A Delsarte–Yudin test of a Reed–Solomon code of length 4 and dimension 2 over GF(7) with all antipodes as a ground state of −r on S²³

N = 98 classical particles lie on the unit sphere in ℝ²⁴, and r is the chord between two. The energy E sums −r over all 4753 pairs, and E₀ is its minimum. The candidate is the values of all polynomials of degree below 2 over GF(7) at 4 fixed points, with each symbol replaced by a vertex of a regular simplex in ℝ⁶ centred at 0 and the whole vector normalized, together with their negatives.

Bounds are rounded outwards (lower ones down, upper ones up). Unlike other decimals, differences from a bound (also as percentages) use its printed value, and shares of the slack are rounded so that they add up.

Words that differ in w places have the inner product 1 − (7/24)w. Any 2 symbols determine a word, so inclusion–exclusion counts its partners as 24 at w = 3, 24 at w = 4. The negatives repeat each count with the opposite sign.

With t = x·y = 1 − r²/2, a pair has f(t) = −(2 − 2t)^(1/2). The zonal polynomials of S²³ are P₁ = t, P₂ = (24t² − 1)/23, P₃ = (26t³ − 3t)/23, P₄ = (728t⁴ − 156t² + 3)/575, … Decimals are calculated from unrounded values, and then rounded.
t | partners n | f | P₂ | P₃ | P₄
−1 | 1 | −2 | 1 | −1 | 1
−1/6 | 24 | −1.5275252 | −1/69 | 41/2484 | −5/3726
−1/8 | 24 | −1.5 | −5/184 | 83/5888 | 379/294400
1/8 | 24 | −1.3228757 | −5/184 | −83/5888 | 379/294400
1/6 | 24 | −1.2909944 | −1/69 | −41/2484 | −5/3726
So E/N = ½ Σ n f = −68.696744. The candidate's structure factors S_k = 1 + Σ n P_k are S₁ = 0, S₂ = 0, S₃ = 0, S₄ = 992299/496800, so it's a 3-design. Any configuration's S_k are sums of squares, and for h = Σ c_k P_k,
2E/N = 98c₀ − h(1) + Σ n (f − h) + Σ_(k≥1) c_k S_k.
A bound needs h ≤ f and c₁, c₂, … ≥ 0.

In an ideal 3-design, the 97 partners would have Σt = −1, Σt² = 37/12, Σt³ = −1. Gauss quadrature puts them at the roots of 876t² + 276t − 25, that is at −0.3885, 0.0735, with weights 17.59, 79.41. Let h touch f nearby. The divided differences of f at −2/5, −2/5, 1/10, 1/10 are
order 0: −1.6733201, −1.6733201, −1.3416408, −1.3416408
order 1: 0.5976143, 0.66335853, 0.74535599
order 2: 0.13148846, 0.16399492
order 3: 0.065012924
Newton's products expand as
t + 2/5 = 2/5 + P₁
(t + 2/5)² = 121/600 + (4/5) P₁ + (23/24) P₂
(t + 2/5)²(t − 1/10) = 79/6000 + (127/650) P₁ + (161/240) P₂ + (23/26) P₃
So h = −1.4069015 + 0.7155076 P₁ + 0.16962261 P₂ + 0.057511432 P₃. The slack f − h = (t + 2/5)²(t − 1/10)² f⁽⁴⁾(ξ)/24 is nonnegative, like every derivative of f. Hence E₀/N ≥ (98c₀ − h(1))/2 ≈ (98 × (−1.4069015) − (−0.4642599))/2, and
−68.70605 ≤ E₀/N ≤ −68.69674.

These bounds differ by 0.00931, which is 1.9% of the 0.479 saved over random positions. Of the slack, 55.4% comes from t = −1, 17.6% from t = −1/6, 17.9% from t = −1/8, 0.9% from t = 1/8 and 8.2% from t = 1/6. The candidate is not a ground state: numerical descent reaches a verified E/N ≤ −68.70285, which is below the candidate's E/N by 0.00611, or 66% of the gap. So −68.70605 ≤ E₀/N ≤ −68.70285.

Lower degrees give −68.95 (degree 1, contacts at −0.01) and −68.755 (degree 2, contacts at −1, 0.022).